Glauber dynamics of the Ising model with mixed couplings on the rectangular lattice

Every site of the rectangular lattice (each site has 2 horizontal bonds and 2 vertical bonds) has a spin + or −. A configuration's weight has a factor 5/4 per horizontal bond with equal spins and 1/2 per vertical bond with equal spins. At rate 1 each site is redrawn given the rest. Bound the generator's least nonzero decay rate Δ, for all large periodic systems whose sides are multiples of 6 cells.

All bounds and ranges are rounded outwards (lower limits down, upper ones up). The percentage width comes from the printed bounds.

Dobrushin's bound. A one-site difference between two coupled copies heals at rate 1. It spreads to a neighbour no faster than its influence, the total variation by which it changes that neighbour's law. So Δ ≥ 1 − Σ influence. Throughout, outside neighbours are treated as independent, even if shared or adjacent, which only adds cases. A site's law, as one neighbour (the partner) changes, with one row for each value of its odds:
other neighbours | odds +:− without the partner | P(+) if the partner is +, − | influence
horizontal bond:
horizontal +, vertical ++ | 5:16 | 25/89, 1/5 | 36/445
horizontal +, vertical +− | 5:4 | 25/41, 1/2 | 9/82
horizontal +, vertical −− | 5:1 | 25/29, 4/5 | 9/145
horizontal −, vertical ++ | 1:5 | 1/5, 4/29 | 9/145
horizontal −, vertical +− | 4:5 | 1/2, 16/41 | 9/82
horizontal −, vertical −− | 16:5 | 4/5, 64/89 | 36/445
vertical bond:
horizontal ++, vertical + | 25:32 | 25/89, 25/41 | 1200/3649
horizontal ++, vertical − | 25:8 | 25/41, 25/29 | 300/1189
horizontal +−, vertical + | 1:2 | 1/5, 1/2 | 3/10
horizontal +−, vertical − | 2:1 | 1/2, 4/5 | 3/10
horizontal −−, vertical + | 8:25 | 4/29, 16/41 | 300/1189
horizontal −−, vertical − | 32:25 | 16/41, 64/89 | 1200/3649
With the largest influences rounded up, 1 − (2·9/82 + 2·0.3289) gives Δ ≥ 0.122.

Pairs. Minus the generator is a sum H of projectors hₓ = 1 − (conditional average over site x), which commute unless adjacent, so H² ≥ H + Σ{h,h′} over bonds. Also {h,h′} ≥ −c(h + h′), with c the two sites' maximal correlation given the rest. The largest distinct values:
bond | their odds without each other | joint weights | c²
horizontal | 5:4, 5:4 | [[25,16], [16,16]] | 144²/(41·32·41·32) = 81/6724
vertical | 25:32, 25:32 | [[625,1600], [1600,1024]] | 1920000²/(2225·2624·2225·2624) = 0.10815
So the largest c on each bond equals the largest influence, and this gains nothing on Dobrushin.

The coefficient of h may depend on the other sites, which h leaves alone. An exact check shows {h,h′} + ah + a′h′ ≥ 0 with these a, listed by the site's odds without its partner, for partner +, −:
vertical bond: 25:32 → 0.318, 0.343; 32:25 → 0.343, 0.318; 25:8 → 0.234, 0.336; 1:2 → 0.327, 0.29; 2:1 → 0.29, 0.327; 8:25 → 0.336, 0.234
horizontal bond: 5:16 → 0.081, 0.082; 16:5 → 0.082, 0.081; 5:4 → 0.111, 0.11; 5:1 → 0.063, 0.062; 1:5 → 0.062, 0.063; 4:5 → 0.11, 0.111
Over its bonds, a site's a add up, for example, to 2·0.318 + 2·0.081 = 0.798 amid horizontal ++, vertical ++; 0.343 + 0.234 + 2·0.111 = 0.799 amid horizontal ++, vertical +−; 2·0.327 + 0.082 + 0.062 = 0.798 amid horizontal +−, vertical ++; 0.29 + 0.29 + 0.11 + 0.11 = 0.8 amid horizontal +−, vertical +−; 2·0.327 + 0.082 + 0.062 = 0.798 amid horizontal +−, vertical −−; 0.343 + 0.234 + 2·0.111 = 0.799 amid horizontal −−, vertical +−; 2·0.318 + 2·0.081 = 0.798 amid horizontal −−, vertical −−. The largest possible sum is 0.8, so Δ ≥ 0.2.

Clusters. A semidefinite program shares the products in H² among the bonds and the connected sets of k sites, so that each set's Σb{h,h′} + Σah is ≥ 0 for every boundary. Then Δ ≥ 1 − Σa, summed over the sets that contain a site.
k | shapes | boundary cases | Δ ≥ (each a constant) | Δ ≥ (each a depends on the neighbours) | unknowns in the latter | seconds
2 | 2 | 42 | 0.122 | 0.203 | 24 | 0.03
3 | 3 | 312 | 0.164 | 0.216 | 113 | 0.7
4 | 9 | 2428 | 0.198 | 0.223 | 359 | 30
Without the positive products of non-neighbours, k = 4 gives 0.221.

Upper bound. Δ ≤ ⟨H²⟩/⟨H⟩ for any test function. Take Σεₓuₓ, with u = 1, −1 on +, − and ε changing sign across vertical bonds only. With dₓ = hₓuₓ, the ratio is 1 + 2Σ_bonds Re(ε*ε′)⟨dd′⟩/Σ_sites |ε|²⟨d²⟩. Each average lies between its extremes over all boundary conditions of a surrounding patch:
patch | ⟨d²⟩ | ⟨dd′⟩ horizontal | ⟨dd′⟩ vertical | Δ ≤
8 sites (0.03 s) | 0.702 to 0.816 | −0.0758 to −0.0562 | 0.2 to 0.244 | 0.373
10 sites (0.03 s) | 0.714 to 0.807 | −0.0746 to −0.0579 | 0.206 to 0.238 | 0.346
14 sites (0.06 s) | 0.744 to 0.788 | −0.0712 to −0.0626 | 0.213 to 0.231 | 0.301
20 sites (1 s) | 0.758 to 0.782 | −0.0695 to −0.0652 | 0.22 to 0.229 | 0.271
Per cell, the last is 1 + (−2·0.0652 − 2·0.22)/(0.782). So 0.223 ≤ Δ ≤ 0.271, a width of 18% of the upper bound.